Order of two Bloch levels at Γ in a body-centred tetragonal lattice with space group I4₁md

A particle in the infinite continuum has H = −∇² + V, with

V = −0.8 C₁ + 0.6 C₂
C₁ = cos x cos z − cos y sin z
C₂ = cos 3x cos y − cos x cos 3y

The coordinates are the phases bᵢ·r of the conventional cell's reciprocal basis, so ∇² = ∂x² + ∂y² + 1.5∂z², with energies in units of ħ²b₁²/2m. Reciprocal vectors G = (h, j, l) have integer entries with h + j + l even, and |G|² = h² + j² + 1.5l².

At Bloch vector k = (0, 0, 0), sector A is odd under (x, y, z) → (−x, y, z) and (−y, −x + π, z + π/2). Sector B is even under (x, −y, z), and odd under (−x, y, z). Bound their lowest levels, E_A and E_B, and Δ = E_B − E_A.

Bounds are rounded outwards (lower ones down, upper ones up). Percentages and bounds on Δ come from the printed numbers.

Term by term V ≥ −(0.8×2 + 0.6×2) = −2.8, and subdividing the cell proves V ≥ v = −1.86.

Sector A has symmetrized waves of kinetic energy 2, 6.5, 6.5, …, of which ten are needed.

function | kinetic energy t | mean square
f₁ = sin x sin y | 2 | 1/4
f₂ = sin 2x sin y cos z − sin x sin 2y sin z | 6.5 | 1/4
f₃ = sin 3x sin y + sin x sin 3y | 10 | 1/2
f₄ = sin 2x sin 2y sin 2z | 14 | 1/8
f₅ = sin 3x sin 2y cos z + sin 2x sin 3y sin z | 14.5 | 1/4
f₆ = sin 3x sin y cos 2z − sin x sin 3y cos 2z | 16 | 1/4
f₇ = sin 4x sin y sin z + sin x sin 4y cos z | 18.5 | 1/4
f₈ = sin 4x sin 2y − sin 2x sin 4y | 20 | 1/2
f₉ = sin 4x sin 3y sin z + sin 3x sin 4y cos z | 26.5 | 1/4
f₁₀ = sin 5x sin 2y cos z + sin 2x sin 5y sin z | 30.5 | 1/4

C₁f₁ = (1/2) f₂
C₂f₁ = (1/4) f₈
Vf₁ = −0.4 f₂ + 0.15 f₈
C₁f₂ = (1/2) f₁ + (1/4) f₃ − (1/2) f₄ + (1/4) f₆
C₂f₂ = (1/4) f₅ − (1/4) f₇ − (1/4) f₉ + (1/4) f₁₀
Vf₂ = −0.4 f₁ − 0.2 f₃ + 0.4 f₄ + 0.15 f₅ − 0.2 f₆ − 0.15 f₇ − 0.15 f₉ + 0.15 f₁₀

So f₁ has energy θ = 2, and squared couplings (after normalization) w₂ = 0.4² = 0.16 and w₈ = 0.15²×2 = 0.045. Orthogonal to f₁ and f₂, H ≥ t + v ≥ 6.5 − 1.86 = 4.64. So E = 1.9617 is a lower bound if the Schur complement of H − E on f₁ and f₂ is nonnegative. Each other function lowers that by at most the product of its couplings over t + v − E, which leaves 1/4 × [[a, b], [b, c]], with
a = 0.0383 − 0.045/16.1783 ≥ 0.03551
c = 4.5383 − 0.08/6.1783 − 0.08/10.1783 − 0.0225/10.6783 − 0.04/12.1783 − 0.0225/14.6783 − 0.0225/22.6783 − 0.0225/26.6783 ≥ 4.50873
b = −0.4
As a > 0 and ac ≥ b², E_A ≥ 1.9617. From above, f₁ + u f₂ has energy (2 − 0.8 u + 6.5 u²)/(1 + u²), and u = 0.088 gives E_A ≤ 1.9648.

Sector B starts at t = 2, 2.5, 2.5, …, of which 14 are needed.

function | t | mean square
g₁ = sin x cos y | 2 | 1/4
g₂ = sin x sin z | 2.5 | 1/4
g₃ = sin 2x | 4 | 1/2
g₄ = sin 2x cos y sin z | 6.5 | 1/8
g₅ = sin 2x cos y cos z | 6.5 | 1/8
g₆ = sin x cos 2y sin z | 6.5 | 1/8
g₇ = sin 2x cos 2y | 8 | 1/4
g₈ = sin x cos y cos 2z | 8 | 1/8
g₉ = sin 2x sin 2z | 10 | 1/4
g₁₀ = sin 2x cos 3y sin z | 14.5 | 1/8
g₁₁ = sin 4x | 16 | 1/2
g₁₂ = sin 4x cos y sin z | 18.5 | 1/8
g₁₃ = sin 4x cos 2y | 20 | 1/4
g₁₄ = sin 2x cos 4y | 20 | 1/4

C₁g₁ = −(1/2) g₂ + (1/2) g₅ − (1/2) g₆
C₂g₁ = −(1/4) g₃ − (1/2) g₇ + (1/4) g₁₁ + (1/4) g₁₃ − (1/4) g₁₄
Vg₁ = 0.4 g₂ − 0.15 g₃ − 0.4 g₅ + 0.4 g₆ − 0.3 g₇ + 0.15 g₁₁ + 0.15 g₁₃ − 0.15 g₁₄
C₁g₂ = −(1/2) g₁ + (1/2) g₈ + (1/4) g₉
C₂g₂ = −(1/2) g₄ − (1/2) g₁₀ + (1/2) g₁₂
Vg₂ = 0.4 g₁ − 0.3 g₄ − 0.4 g₈ − 0.2 g₉ − 0.3 g₁₀ + 0.3 g₁₂

Here θ = 2, and w₂ = 0.4² = 0.16, w₃ = 0.15²×2 = 0.045, w₅ = 0.4²/2 = 0.08, w₆ = 0.4²/2 = 0.08, w₇ = 0.3² = 0.09, w₁₁ = 0.15²×2 = 0.045, w₁₃ = 0.15² = 0.0225 and w₁₄ = 0.15² = 0.0225. Keeping g₁ and g₂, with E = 0.63 below 2.5 − 1.86:
a = 1.37 − 0.045/1.51 − 0.16/4.01 − 0.09/5.51 − 0.045/13.51 − 0.045/17.51 ≥ 1.278
c = 1.87 − 0.045/4.01 − 0.08/5.51 − 0.04/7.51 − 0.045/12.01 − 0.045/16.01 ≥ 1.832
b = 0.4
As a > 0 and ac ≥ b², E_B ≥ 0.63. From above, g₁ + u g₂ has energy (2 + 0.8 u + 2.5 u²)/(1 + u²), and u = −0.55 gives E_B ≤ 1.78.

So far −1.3348 ≤ Δ ≤ −0.1817, which already puts B lower. Now let P project on a sector's n functions of least kinetic energy, listed above or not. Ritz's upper bound ignores the rest. Schur's lower bound keeps the couplings to them, but lowers V to −1.86 among them. Aronszajn's lowers W = V + 1.86 ≥ 0 to WP(PWP)⁻¹PW, and also bounds the second level, which Temple's inequality needs.

sector | n | Ritz (upper) | Schur | Aronszajn | Temple | (upper − best lower)/splitting | time
A | 1 | 2.000 | 1.938 | 1.939 | 1.922 | 24% | 3 ms
A | 3 | 1.9648 | 1.9617 | 1.9617 | 1.9542 | 1.2% | 3 ms
A | 8 | 1.9646 | 1.9617 | 1.9617 | 1.9543 | 1.1% | 3 ms
A | 21 | 1.962033 | 1.962009 | 1.962009 | 1.961906 | 0.0094% | 4 ms
A | 51 | 1.96201139 | 1.96201111 | 1.96201111 | 1.96200852 | 0.00011% | 11 ms
B | 1 | 2.00 | 0.52 | 0.61 | no bound | 546% | 6 ms
B | 3 | 1.78 | 1.61 | 1.63 | 0.60 | 59% | 5 ms
B | 8 | 1.731 | 1.700 | 1.701 | 1.433 | 12% | 6 ms
B | 19 | 1.7139 | 1.7067 | 1.7068 | 1.5738 | 2.8% | 10 ms
B | 43 | 1.707554 | 1.707472 | 1.707473 | 1.704828 | 0.032% | 13 ms
B | 103 | 1.70747857 | 1.70747768 | 1.70747768 | 1.70742298 | 0.00035% | 31 ms

Hence −0.25453371 ≤ Δ ≤ −0.25453254, and B is lower. Among all the levels at this k (uncertified), E_A is band 5 and E_B is shared by bands 3 and 4.

First-order perturbation theory gives Δ = 0, missing the splitting. Second order gives 2 − 0.16/4.5 − 0.045/18 ≈ 1.961944 for A, which is provably too low, by about 0.026% of |Δ|. For B it gives 2 − 0.16/0.5 − 0.045/2 − 0.16/4.5 − 0.09/6 − 0.045/14 − 0.045/18 ≈ 1.601230, which is provably too low, by about 42% of |Δ|.

Against E_A ≈ 1.962011, at n = 8 the Ritz value, 1.964579, is 0.002568 too high and the Schur bound, 1.961731, is 0.000280 too low. The omitted part of the state has mean kinetic energy 20 and mean potential −0.1 (uncertified), where the bound assumes −1.86. Giving every omitted function the least of their kinetic energies, 16, makes the Schur bound 1.960794, which multiplies its error by 4.3. Using the floor −2.8 instead makes the Schur bound 1.961554, which multiplies its error by 1.6.